Combining N-representability conditions on a budget: 9 electrons in 7 orbitals of NC···F···CH=CH₂ with F 1.74 Å from C2 and 1.74 Å from C4

The reacting complex NC···F···CH=CH₂, with F 1.74 Å from C2 and 1.74 Å from C4, in a straight line. It lies in the xy plane. Bond lengths in Å: C2–N 1.14. We keep 9 electrons in 7 localized ROHF/6-31G orbitals of the doublet, and freeze the other 28. Filled in the mean field: 1 = sp(N), 2 = pz(F), 3 = π(C2–N), 4 = πz(C2–N). Half filled: 5 = sp(C2). Empty: 6 = π*(C2–N), 7 = πz*(C2–N).

H = Σ h_pq E_pq + ½ Σ (pq|rs)(E_pq E_rs − δ_qr E_ps), where E_pq = a_p†a_q + b_p†b_q, and a and b annihilate up and down electrons. Our bounds are for this finite model, defined by these rounded integrals, with h_pq = h_qp, (pq|rs) = (qp|rs) = (rs|pq) and all others zero. Repulsion integrals under 2 were replaced by their mean field. All energies are in millihartree.
h11 = −3816, h22 = −3131, h33 = −3681, h44 = −3683, h55 = −3258, h66 = −3370, h77 = −3368, h15 = −16, h24 = −3, h27 = −31, h36 = 218, h47 = 215
(11|11) = 749, (11|22) = 166, (11|33) = 489, (11|44) = 489, (11|55) = 284, (11|66) = 496, (11|77) = 496, (22|22) = 892, (22|33) = 220, (22|44) = 221, (22|55) = 376, (22|66) = 245, (22|77) = 248, (33|33) = 525, (33|44) = 483, (33|55) = 393, (33|66) = 528, (33|77) = 489, (44|44) = 525, (44|55) = 393, (44|66) = 489, (44|77) = 528, (55|55) = 531, (55|66) = 438, (55|77) = 439, (66|66) = 556, (66|77) = 513, (77|77) = 556
(13|13) = 47, (14|14) = 47, (15|15) = 17, (16|16) = 60, (17|17) = 60, (25|25) = 9, (27|27) = 6, (34|34) = 21, (35|35) = 25, (36|36) = 159, (37|37) = 16, (45|45) = 25, (46|46) = 16, (47|47) = 159, (56|56) = 44, (57|57) = 44, (67|67) = 22
(11|15) = 68, (11|24) = −11, (11|27) = 18, (11|36) = −171, (11|47) = −171, (22|15) = −28, (22|27) = −55, (22|36) = 52, (22|47) = 53, (33|15) = 8, (33|24) = −4, (33|27) = 14, (33|36) = −41, (33|47) = −36, (44|15) = 8, (44|24) = −4, (44|27) = 16, (44|36) = −36, (44|47) = −41, (55|15) = −35, (55|24) = 6, (55|27) = 3, (55|36) = 97, (55|47) = 97, (66|15) = 3, (66|24) = −2, (66|27) = 14, (66|36) = −18, (66|47) = −18, (77|15) = 3, (77|24) = −2, (77|27) = 16, (77|36) = −18, (77|47) = −18
(12|14) = −3, (12|17) = 3, (13|16) = −48, (13|35) = −3, (13|56) = −4, (14|17) = −48, (14|45) = −3, (14|57) = −4, (15|24) = −2, (15|27) = 2, (15|36) = −37, (15|47) = −37, (16|35) = −10, (16|56) = −14, (17|45) = −10, (17|57) = −14, (24|36) = 7, (24|47) = 9, (25|45) = 2, (25|57) = 2, (27|36) = −4, (27|47) = −4, (34|37) = −2, (34|46) = −2, (34|67) = 19, (35|56) = 29, (36|47) = 128, (37|46) = 16, (45|57) = 29

What is the best lower bound on the energy E of the lowest doublet that we can find, if the conditions that we add to P, Q and G may cost 3000 in all? The variational 2-RDM (two-electron reduced density matrix) lower bound, or bootstrap, is a semidefinite program. Its unknowns are the one- and two-body moments (expectation values), and it minimizes ⟨H⟩ under conditions that the true state meets. The moments that it finds, the minimizer, need not be those of any state. They can be taken real, and averaged over spin rotations and the changes of orbitals' signs that leave H unchanged. For an open shell, averaging over rotations makes the program smaller but the bound weaker. We start with the sum rules ⟨N⟩ = 9, ⟨E_pq N⟩ = 9⟨E_pq⟩ and ⟨S²⟩ = ¾, and with ⟨O†O⟩ ≥ 0 for every O that removes two electrons (the P condition), adds two (Q) or moves one (G).

For orbital 1, say, α1 = a1†a1, β1 = b1†b1, α1′ = 1 − α1, n1 = E11, m1 = 2 − n1, q1 = n1 − 1, S1 is its spin, and z1, s1 and d1 project on zero, single and double occupation. A configuration lists the number of electrons in each orbital. The upper bound comes from a trial state, here the lowest doublet eigenvector, at −18430.461. Its main configurations, with their weights rounded down, are 2222100 90.5%, 2211111 2.2%, 2202120 1.7%, 2220102 1.7%, 2212110 1.1%, 2221101 1.1%. Numbers are computed in floating point unless they are called proved. Proved bounds are rounded outwards. Unproved energies and gains can be off by 1 in their last digit, as we round them so that they add up. Working uses the printed numbers, an expectation value given without working uses the unrounded moments, and a 0 may be a small number rounded.

P, Q and G give −18445.355, which leaves a gap of 14.894. We show a few of the moments, rounded, in units of 10⁻³. We mostly pick ones that differ a lot from the trial state's, or that a test below depends on.
moment | meaning | trial state | minimizer
d6 | π*(C2–N) doubly occupied | 22 | 41
q5 | excess electrons in sp(C2) | 7 | 27
s5 | sp(C2) singly occupied | 992 | 971
S3·S6 | spin correlation of π(C2–N) and π*(C2–N) | −12 | −13
S4·S6 | spin correlation of πz(C2–N) and π*(C2–N) | 5 | 6
E53² | a pair from π(C2–N) to sp(C2) | 0 | 5
E63E74 | electrons from π(C2–N) to π*(C2–N) and from πz(C2–N) to πz*(C2–N) | −275 | −325
Against the trial state, the minimizer changes the terms of H that move no electrons by +16.28. Among the others, it saves most on moving two electrons from π(C2–N) and πz(C2–N) to π*(C2–N) and πz*(C2–N) (−11.12), then a pair from πz(C2–N) to πz*(C2–N) (−4.41), then a pair from π(C2–N) to π*(C2–N) (−4.39).

Erdahl's T1 condition is ⟨O†O + OO†⟩ ≥ 0 for any sum O of products of three annihilators. The three-body terms cancel. T2 is like T1, but for products of a creator followed by two annihilators. The negative eigenvalues of the whole T1 matrix, over spin orbitals, add up to −284 in those units, with most weight on products of the orbitals 356 (15%), 457 (15%), 357 (8%) and 456 (8%). Those of T2 add up to −1210, led by 6†36 (6%), 7†47 (6%), 6†56 (5%) and 7†57 (5%).

To find the numbered tests, we scan thousands of simple inequalities at the minimizer, and pick a few that it breaks, favouring short ones with a large estimated gain.

(1) The spin of πz(C2–N) can couple to π*(C2–N) only while that holds one electron, and S4·S6 is −¾ in a singlet and ¼ in a triplet. So S4·S6 ≤ ¼ s6.
⟨¼ s6 − S4·S6⟩ = ¼(9) − 6 = −3.75, which is impossible. The trial state gives 3.9.

(2) The spin of π*(C2–N) can't pair fully with π(C2–N) and πz*(C2–N) at once. They have spin j ≤ 1, and its product with a spin ½ is at least −(j + 1)/2. So S6·(S3 + S7) ≥ −s6.
⟨s6 + S3·S6 + S6·S7⟩ = 9 + (−13) + (−4) = −8, which is impossible. The trial state gives 15.8.

(3) An orbital that is empty or doubly occupied acts as a spin ½ (Anderson's pseudospin), which adding a pair flips. W = ¼[(n3 − 1)(n5 − 1) + (E35² + E53²)] is a product of the pseudospins of π(C2–N) and sp(C2). It is ¼ or −¾ if neither is singly occupied, and otherwise 0. So W ≤ ¼(1 − s5).
⟨¼(1 − s5) − W⟩ = ⟨¼ − ¼ q5 − ¼ s5 + ¼ m3q5 − ½ E53²⟩ = 250 − ¼(27) − ¼(971) + ¼(−2) − ½(5) = −2.5, which is impossible. The trial state gives 1.

(4) W = 3 S3·S6 + 2 S6·S7 vanishes unless π*(C2–N) has an unpaired electron. If only orbital 3 has one too, W ≥ −9/4, and if only 7 has, W ≥ −3/2. If both have, W is 5/4 in the quartet and −5/4 ± ½√7 in the doublets. So, rounding down, W ≥ −(21/8) s6.
⟨(21/8) s6 + 3 S3·S6 + 2 S6·S7⟩ = (21/8)(9) + 3(−13) + 2(−4) ≈ −23.4, which is impossible. The trial state gives 42.

Braces limit O to some orbitals. Three sets in braces give the orbitals for each of O's three factors. Doublet or quartet limits O to that spin. We can ask that a few orbitals have a positive reduced density matrix, with only the electron numbers and spins that the other orbitals can complete. Its higher moments are new unknowns, shared with any other condition on those orbitals.
A condition's cost is its number of Lagrange multipliers: one for an equation or inequality, and r(r + 1)/2 for each spin block with r rows, which makes 3724 for P, Q and G. Its least eigenvalue is that of its matrix at the current minimizer, in the moments' units, with a row for each distinct product of operators. Its gain is the rise in the bound when we add it and solve again. A density matrix has a row for each allowed state. Higher moments are chosen to make the least eigenvalue as large as possible, even where kept conditions share them.
These are the candidates, each tried on its own. Some come from the tests. The others are of types drawn at random, with any orbitals picked from many choices for a large estimated gain, at this minimizer or at the one with another candidate added.
condition | cost | least eigenvalue | gain
(a) (3) for every choice of orbitals | 42 | – | 0.177
(b) density matrix of {3,6,7} | 104 | −0.54 | 0.811
(c) doublet T2 on {3,4,6,7}†{5}{3,4,6,7} | 528 | −26 | 5.665
(d) T2 on {1,4,5,7}†{4,7}{4,5,7} | 606 | −24 | 2.128
(e) T1 on {1,3,5,6,7} | 875 | −20 | 3.642
(f) doublet T1 on {4,7}{1,4,6,7}{1,3,5,6,7} | 903 | −20 | 3.587
(g) density matrices of {3,5,6,7} and {4,5,6,7} | 1694 | −0.59 | 8.290
(h) quartet T2 on {1,3,4,6}†{1,4,5,6,7}{3,4,5,6,7} | 1830 | −7.5 | 1.061

Do the gains add? We try some pairs.
conditions | cost | sum of their gains | gain together
(a) and (b) | 146 | 0.988 | 0.948
(a) and (c) | 570 | 5.842 | 5.693
(a) and (d) | 648 | 2.305 | 2.340
(a) and (f) | 945 | 3.764 | 3.739
(a) and (h) | 1872 | 1.238 | 1.186
(b) and (e) | 979 | 4.453 | 3.801
(b) and (f) | 1007 | 4.398 | 4.095
(b) and (g) | 1798 | 9.101 | 8.290
(c) and (d) | 1134 | 7.793 | 5.786
(c) and (f) | 1431 | 9.252 | 7.186
(d) and (e) | 1481 | 5.770 | 6.634
(f) and (h) | 2733 | 4.648 | 4.026
Of these pairs, (c) and (f) overlap most, by 2.066. (d) and (e) help each other most, by 0.864.

These are all the combinations that fit the budget and leave no room for another candidate.
conditions | cost | sum of their gains | gain together
(a), (b), (c), (d) and (e) | 2155 | 12.423 | 6.979
(a), (b), (c), (d) and (f) | 2183 | 12.368 | 7.533
(a), (b), (c), (d) and (g) | 2974 | 17.071 | 8.290
(a), (b), (c), (e) and (f) | 2452 | 13.882 | 7.966
(a), (b), (c) and (h) | 2504 | 7.714 | 6.658
(a), (b), (d), (e) and (f) | 2530 | 10.345 | 7.727
(a), (b), (d) and (h) | 2582 | 4.177 | 3.928
(a), (b), (e) and (g) | 2715 | 12.920 | 8.861
(a), (b), (e) and (h) | 2851 | 5.691 | 4.450
(a), (b), (f) and (g) | 2743 | 12.865 | 9.571
(a), (b), (f) and (h) | 2879 | 5.636 | 4.404
(a), (c), (d), (e) and (f) | 2954 | 15.199 | 7.980
(c), (d) and (h) | 2964 | 8.854 | 6.546
We keep (a), (b), (f) and (g). Adding up the separate gains would have chosen (a), (b), (c), (d) and (g), and lost 1.281.

The gap is now 5.323. What is still wrong with the minimizer? The unit is now 10⁻⁴.
moment | meaning | trial state | minimizer
m4 | holes in πz(C2–N) | 767 | 840
n7 | electrons in πz*(C2–N) | 810 | 893
z1 | sp(N) empty | 34 | 56
S1·S4 | spin correlation of sp(N) and πz(C2–N) | −8 | −24
E63E74 | electrons from π(C2–N) to π*(C2–N) and from πz(C2–N) to πz*(C2–N) | −2753 | −3023
Against the trial state, the minimizer changes the terms of H that move no electrons by +8.68. Among the others, it saves most on moving two electrons from π(C2–N) and πz(C2–N) to π*(C2–N) and πz*(C2–N) (−6.40).

The negative eigenvalues of T1 add up to −273, led by 167 (13%), 366 (9%), 166 (9%) and 336 (7%). Those of T2 add up to −1717, led by 1†16 (7%), 1†13 (6%), 1†17 (6%) and 1†14 (6%).

(5) This tests the amplitude for moving an electron from sp(N) to sp(C2) with the T2 operators u = b1†a1a4, v = b5†a1a7 and w = b5†a1a4, writing (u,v) for ⟨u†v + vu†⟩.
(u,u) = ⟨α1β1′α4 + α1′β1α4′⟩ = ⟨½ m1 − z1 + ⅔ S1·S4⟩ = ½(184) − 56 + ⅔(−24) = 20
(v,v) = ⟨α1β5′α7 + α1′β5α7′⟩ = ⟨¼ m1 + ¼ n7 + ¼ m1q5 − ¼ m1n7 − ¼ q5n7 + ⅓ S1·S5 + ⅓ S1·S7 + ⅓ S5·S7⟩ = ¼(184) + ¼(893) + ¼(71) − ¼(176) − ¼(5) + ⅓(9) + ⅓(10) + ⅓(−41) ≈ 234
(w,w) = ⟨α1α4β5′ + α1′α4′β5⟩ = ⟨½ − ¼ m1 − ¼ m4 − ½ q5 + ¼ m1m4 + ¼ m1q5 + ¼ m4q5 + ⅓ S1·S4 + ⅓ S1·S5 + ⅓ S4·S5⟩ = 5000 − ¼(184) − ¼(840) − ½(85) + ¼(48) + ¼(71) + ¼(30) + ⅓(−24) + ⅓(9) + ⅓(−74) ≈ 4709
(u,v) = ⟨−a7†b1†b5a4⟩ = ⟨−⅙ E14E75 − ⅓ E74E15⟩ = −⅙(108) − ⅓(−230) ≈ 59
(u,w) = ⟨−b5†b1 + b5†b1α1′ + b5†b1α4′⟩ = ⟨−½ E51 + ½ E51m1 + ⅓ E51m4 − ⅙ E54E41⟩ = −½(−572) + ½(24) + ⅓(59) − ⅙(−62) = 328
(v,w) = ⟨a7†a4 − a7†a4α1′ − a7†a4β5⟩ = ⟨⅙ E74 − ⅙ E74m1 − ⅓ E74q5 − ⅙ E71E14 − ⅙ E54E75⟩ = ⅙(55) − ⅙(−65) − ⅓(−50) − ⅙(4) − ⅙(−1544) ≈ 293
For O = 16u − 3v − w, (O,O) = 256(20) + 9(234) + 4709 − 96(59) − 32(328) + 6(293) = −2467, which is impossible. The trial state gives 4623.

T2′ extends T2 by letting each of its two squares add its own single annihilators, on any of the same orbitals, to O.
Leaving out each addition in turn would lose 0.000, 0.000, 1.281 and 5.410. So the density matrix of {3,6,7}, for one, could now be dropped. For comparison, P, Q and G would leave 5.766 with all of T1 at a cost of 6958, or 1.443 with all of T2′ at a cost of 74781.

For the member of the multiplet with Sz = S, which S₊ annihilates, instead of the average over rotations, P, Q and G alone would cost 10675 and leave an energy gap of 6.943.

For the conditions that we kept, the Lagrange multipliers write H as a constant plus terms with nonnegative expectation values (a sum-of-squares certificate, too long to print). Rounding them and the trial state, checking in exact arithmetic and rounding the result outwards proves −18435.784 ≤ E ≤ −18430.460.
Evaluating the certificate in the trial state shows where the remaining gap is, rounded so as to add up: 0.130 in P, 0.617 in Q, 2.872 in G, 0.001 in the density matrix of {3,6,7}, 0.981 in doublet T1 on {4,7}{1,4,6,7}{1,3,5,6,7} and 0.722 in the density matrices of {3,5,6,7} and {4,5,6,7}. The other condition has under 0.001.